Four estimates tested against bounds for two bosons and an impurity on an open chain of three sites

The bonds ⟨ij⟩ are 1–2, 2–3. Two bosons hop with amplitude −t and an impurity with −t′. Two bosons on one site have energy U, and each boson on the impurity's site adds V. On which side of the lowest eigenvalue E₀ do the usual estimates from three moments of a state φ fall?
  (a) t = 1; t′ = 1; U = 6; V = −1; φ is built from a configuration of lowest energy
  (b) t = 1; t′ = 2; U = 12; V = −2; φ is built from a configuration of lowest energy

Bounds are rounded outwards (lower ones down, upper ones up), while estimates and Ritz values are rounded to the nearest. Percentages come from the rounded numbers as printed.

(a) Let ψ depend on the particles' sites, in the order named. No off-diagonal element is positive, so by Perron–Frobenius some ground state is nonnegative and has every symmetry. Up to the site permutation (1 3), and exchanging the bosons, the amplitudes (with their weights) are ψ₁ on [1,1,1] (2), ψ₂ on [1,1,2] (2), ψ₃ on [1,1,3] (2), ψ₄ on [1,2,1] (4), ψ₅ on [1,2,2] (4), ψ₆ on [1,2,3] (4), ψ₇ on [1,3,1] (4), ψ₈ on [1,3,2] (2), ψ₉ on [2,2,1] (2), ψ₁₀ on [2,2,2] (1). The weight w counts the configurations that share an amplitude. H is symmetric for the squared norm Σ wψ², and ⟨H⟩ = Σ wψ(Hψ)/Σ wψ². On the amplitudes, H acts as
  (Hψ)₁ = 4ψ₁ − ψ₂ − 2ψ₄
  (Hψ)₂ = −ψ₁ + 6ψ₂ − ψ₃ − 2ψ₅
  (Hψ)₃ = −ψ₂ + 6ψ₃ − 2ψ₆
  (Hψ)₄ = −ψ₁ − ψ₄ − ψ₅ − ψ₇ − ψ₉
  (Hψ)₅ = −ψ₂ − ψ₄ − ψ₅ − ψ₆ − ψ₈ − ψ₁₀
  (Hψ)₆ = −ψ₃ − ψ₅ − ψ₇ − ψ₉
  (Hψ)₇ = −ψ₄ − ψ₆ − ψ₇ − ψ₈
  (Hψ)₈ = −2ψ₅ − 2ψ₇
  (Hψ)₉ = −2ψ₄ − 2ψ₆ + 6ψ₉ − ψ₁₀
  (Hψ)₁₀ = −4ψ₅ − 2ψ₉ + 4ψ₁₀

φ = (0, 0, 0, 1, 0, 0, 0, 0, 0, 0) has Hφ = (−2, 0, 0, −1, −1, 0, −1, 0, −2, 0) and H²φ = (−6, 4, 0, 7, 2, 4, 2, 4, −10, 8). Its means of H, H² and H³ are −4/4, 28/4, 20/4, so its energy is η = −1, with variance σ² = 6 and third central moment κ = 24. In the span of φ and Hφ, the Ritz values are η + y ± √(y² + σ²) with y = κ/(2σ²), here 1 ± √(4 + 6) ≈ −2.162, 4.162, and φ's squared overlap with the lower state is p = [1 + y/√(y² + σ²)]/2 ≈ 0.816.

For any positive ψ, the lowest level is a weighted average of the entry-by-entry ratios Hψ/ψ, as the overlap of ψ with that nonnegative ground state shows. So the least ratio is a lower bound (Barta), while ⟨H⟩ is an upper bound. ψ = (13, 14, 8, 44, 58, 32, 42, 50, 19, 34) gives Hψ = (−50, −53, −30, −176, −232, −127, −168, −200, −72, −134), with ratios of about −3.85, −3.79, −3.75, −4, −4, −3.97, −4, −4, −3.79, −3.94. The least gives E₀ ≥ −4, and ⟨H⟩ = (−1300 − 1484 − 480 − 30976 − 53824 − 16256 − 28224 − 20000 − 2736 − 4556)/(338 + 392 + 128 + 7744 + 13456 + 4096 + 7056 + 5000 + 722 + 1156) ≤ −3.9871.

Hence −4 ≤ E₀ ≤ −3.9871, a gap of 0.43% of the trial energy's depth below the best unsymmetrized configuration (at −1). Numerically (uncertified) E₀ ≈ −3.9874, so the lower bound has 98% of the slack.

Set against that enclosure, the estimates from φ (with the Ritz values and p unrounded) are
  Weinstein, η − σ: −3.449, above E₀
  Temple, η − σ²/(β − η) with the upper Ritz value for β: −2.162, above E₀
  Davidson, which multiplies the lower Ritz value's gain on η by 2 − p: −2.376, above E₀
  connected moments, η − σ⁴/κ: −2.500, above E₀
Temple's formula has returned the lower Ritz value, an upper bound: it needs a β that is at most the second level. Weinstein's interval η ± σ always holds some level, but here not the lowest.

(b) Now
  (Hψ)₁ = 8ψ₁ − 2ψ₂ − 2ψ₄
  (Hψ)₂ = −2ψ₁ + 12ψ₂ − 2ψ₃ − 2ψ₅
  (Hψ)₃ = −2ψ₂ + 12ψ₃ − 2ψ₆
  (Hψ)₄ = −ψ₁ − 2ψ₄ − 2ψ₅ − ψ₇ − ψ₉
  (Hψ)₅ = −ψ₂ − 2ψ₄ − 2ψ₅ − 2ψ₆ − ψ₈ − ψ₁₀
  (Hψ)₆ = −ψ₃ − 2ψ₅ − ψ₇ − ψ₉
  (Hψ)₇ = −ψ₄ − ψ₆ − 2ψ₇ − 2ψ₈
  (Hψ)₈ = −2ψ₅ − 4ψ₇
  (Hψ)₉ = −2ψ₄ − 2ψ₆ + 12ψ₉ − 2ψ₁₀
  (Hψ)₁₀ = −4ψ₅ − 4ψ₉ + 8ψ₁₀

φ = (0, 0, 0, 1, 0, 0, 0, 0, 0, 0) has Hφ = (−2, 0, 0, −2, −2, 0, −1, 0, −2, 0) and H²φ = (−12, 8, 0, 13, 8, 7, 4, 8, −20, 16). Its means of H, H² and H³ are −8/4, 52/4, −56/4, so η = −2, with σ² = 9 and κ = 48. The Ritz values are 2/3 ± √(64/9 + 9) ≈ −3.347, 4.681, and p ≈ 0.832.

ψ = (6, 6, 4, 34, 43, 22, 33, 37, 8, 15) gives Hψ = (−32, −34, −8, −201, −256, −131, −196, −218, −46, −84), with ratios of about −5.33, −5.67, −2, −5.91, −5.95, −5.95, −5.94, −5.89, −5.75, −5.6. The least gives E₀ ≥ −131/22 ≥ −5.9546, and ⟨H⟩ = (−384 − 408 − 64 − 27336 − 44032 − 11528 − 25872 − 16132 − 736 − 1260)/(72 + 72 + 32 + 4624 + 7396 + 1936 + 4356 + 2738 + 128 + 225) ≤ −5.9202.

Hence −5.9546 ≤ E₀ ≤ −5.9202, a gap of 0.88% of the trial energy's depth below the best unsymmetrized configuration (at −2). Numerically E₀ ≈ −5.9218, so the lower bound has 95% of the slack.

Set against that enclosure, the estimates from φ (with the Ritz values and p unrounded) are
  Weinstein: −5.000, above E₀
  Temple: −3.347, above E₀
  Davidson: −3.573, above E₀
  connected moments: −3.688, above E₀